Completing the square for a Coulomb-plus-quadratic potential in three dimensions

(a) A particle in three dimensions has H = −∇² + V with V = r²/4 − 16/r (ħ²/2m = 1). E₀ is its lowest energy with angular momentum ℓ = 2. Bound E₀ from below by factorizing H, and from above by a trial state.
(b) As in (a), with ℓ = 3.

Bounds are rounded outwards (lower ones down, upper ones up). Gaps, and the percentages by which bounds miss, come from the rounded numbers as printed.

(a) Writing ψ = r²Yf(r), with Y a spherical harmonic, makes f a radial function in 7 dimensions, with ∇²f = f″ + 6f′/r and weight r⁶.

For real W(r), integrating ‖f′ + Wf‖² by parts gives H = A†A + U, with A = d/dr + W and U = V + div W − W², where div W = W′ + 6W/r (it is enough to treat f that vanish near r = 0). As A†A ≥ 0, E₀ ≥ inf U, and a number lies under U if the difference can be written with no negative term.

With W = a, U = r²/4 − a² + (6a − 16)/r, and inf U is largest near a = 2.77. For W = 11/4,
  div W = 33/(2r) and W² = 121/16
  U = r²/4 − 121/16 + 1/(2r)
  r(U + 109/16) = r³/4 − 3r/4 + 1/2 = (r − 1)²(r/4 + 1/2) ≥ 0
so E₀ ≥ −109/16 = −6.8125.

With W = br + a, U = (1/4 − b²)r² − 2abr + 7b − a² + (6a − 16)/r, and inf U is largest near a = 2.67 and b = 0.111. For W = r/10 + 8/3,
  div W = 7/10 + 16/r and W² = r²/100 + 8r/15 + 64/9
  U = 6r²/25 − 8r/15 − 577/90
  U + 1811/270 = 6r²/25 − 8r/15 + 8/27 = (6/25)(r − 10/9)² ≥ 0
so E₀ ≥ −1811/270 > −6.7075.

Upper bound. The mean energy of any trial state is at least E₀. The state f = e^(−ar) has ⟨rⁿ⁺¹⟩/⟨rⁿ⟩ = (n + 7)/(2a), and kinetic energy a². So ⟨H⟩ = a² + 7/(2a²) − 16a/3, which has a minimum near a = 2.82, and a = 14/5 gives E₀ ≤ 196/25 + 25/56 − 224/15 = −27917/4200 < −6.6469.

A more flexible state does better. Take f = (1 − 7r/30)φ with φ = e^(−5r/2), so that f′/φ = 7r/12 − 41/15. Averaging over the normalized φ², ⟨rⁿ⁺¹⟩/⟨rⁿ⟩ = (n + 7)/5, so ⟨1/r⟩ = 5/6, ⟨r⟩ = 7/5, ⟨r²⟩ = 56/25, ⟨r³⟩ = 504/125 and ⟨r⁴⟩ = 1008/125. Then
  norm = ⟨49r²/900 − 7r/15 + 1⟩ = 686/5625 − 49/75 + 1 = 2636/5625
  kinetic = ⟨49r²/144 − 287r/90 + 1681/225⟩ = 343/450 − 2009/450 + 1681/225 = 848/225
  potential = ⟨49r⁴/3600 − 7r³/60 + r²/4 − 196r/225 + 112/15 − 16/r⟩ = 343/3125 − 294/625 + 14/25 − 1372/1125 + 112/15 − 40/3 = −193693/28125
and E₀ ≤ (848/225 − 193693/28125)/(2636/5625) < −6.6534.

So −6.7075 ≤ E₀ ≤ −6.6534, a gap of 0.68% of the kinetic energy (7.94). Numerically (uncertified) E₀ ≈ −6.65439. On the same scale the lower bounds −6.8125 and −6.7075 miss it by 2.0% and 0.67%, and the upper bounds −6.6469 and −6.6534 by 0.094% and 0.012%. In the numerical state, and for the last W, ⟨A†A⟩ makes up 4% of E₀ + 1811/270 and ⟨U + 1811/270⟩ the other 96%.

(b) Writing ψ = r³Yf(r), with Y a spherical harmonic, makes f a radial function in 9 dimensions, with ∇²f = f″ + 8f′/r and weight r⁸.

For real W(r), integrating ‖f′ + Wf‖² by parts gives H = A†A + U, with A = d/dr + W and U = V + div W − W², where div W = W′ + 8W/r (it is enough to treat f that vanish near r = 0).

With W = a, U = r²/4 − a² + (8a − 16)/r, and inf U is largest near a = 2.32. For W = 7/3,
  div W = 56/(3r) and W² = 49/9
  U = r²/4 − 49/9 + 8/(3r)
  r(U + 19/6) = r³/4 − 41r/18 + 8/3 = (r − 5/3)²(r/4 + 71/144) + (49/144)(r − 41/21)² ≥ 0
so E₀ ≥ −19/6 > −3.1667.

With W = br + a, U = (1/4 − b²)r² − 2abr + 9b − a² + (8a − 16)/r, and inf U is largest near a = 2.00 and b = 0.199. For W = r/5 + 2,
  div W = 9/5 + 16/r and W² = r²/25 + 4r/5 + 4
  U = 21r²/100 − 4r/5 − 11/5
  U + 311/105 = 21r²/100 − 4r/5 + 16/21 = (21/100)(r − 40/21)² ≥ 0
so E₀ ≥ −311/105 > −2.9620.

Upper bound. Take f = φ = r^(2/3) e^(−17r/6), so that f′/φ = 2/(3r) − 17/6. Averaging over the normalized φ², ⟨rⁿ⁺¹⟩/⟨rⁿ⟩ = (3n + 31)/17, so ⟨1/r²⟩ = 289/700, ⟨1/r⟩ = 17/28 and ⟨r²⟩ = 62/17. Then
  kinetic = ⟨289/36 − 34/(9r) + 4/(9r²)⟩ = 289/36 − 289/126 + 289/1575 = 12427/2100
  potential = ⟨r²/4 − 16/r⟩ = 31/34 − 68/7 = −2095/238
and E₀ ≤ 12427/2100 − 2095/238 = −14713/5100 < −2.8849.

So −2.9620 ≤ E₀ ≤ −2.8849, a gap of 1.4% of the kinetic energy (5.70). Numerically (uncertified) E₀ ≈ −2.89406. On the same scale the lower bounds −3.1667 and −2.9620 miss it by 4.8% and 1.2%, and the upper by 0.16%. In the numerical state, and for the last W, ⟨A†A⟩ makes up 3% of E₀ + 311/105 and ⟨U + 311/105⟩ the other 97%.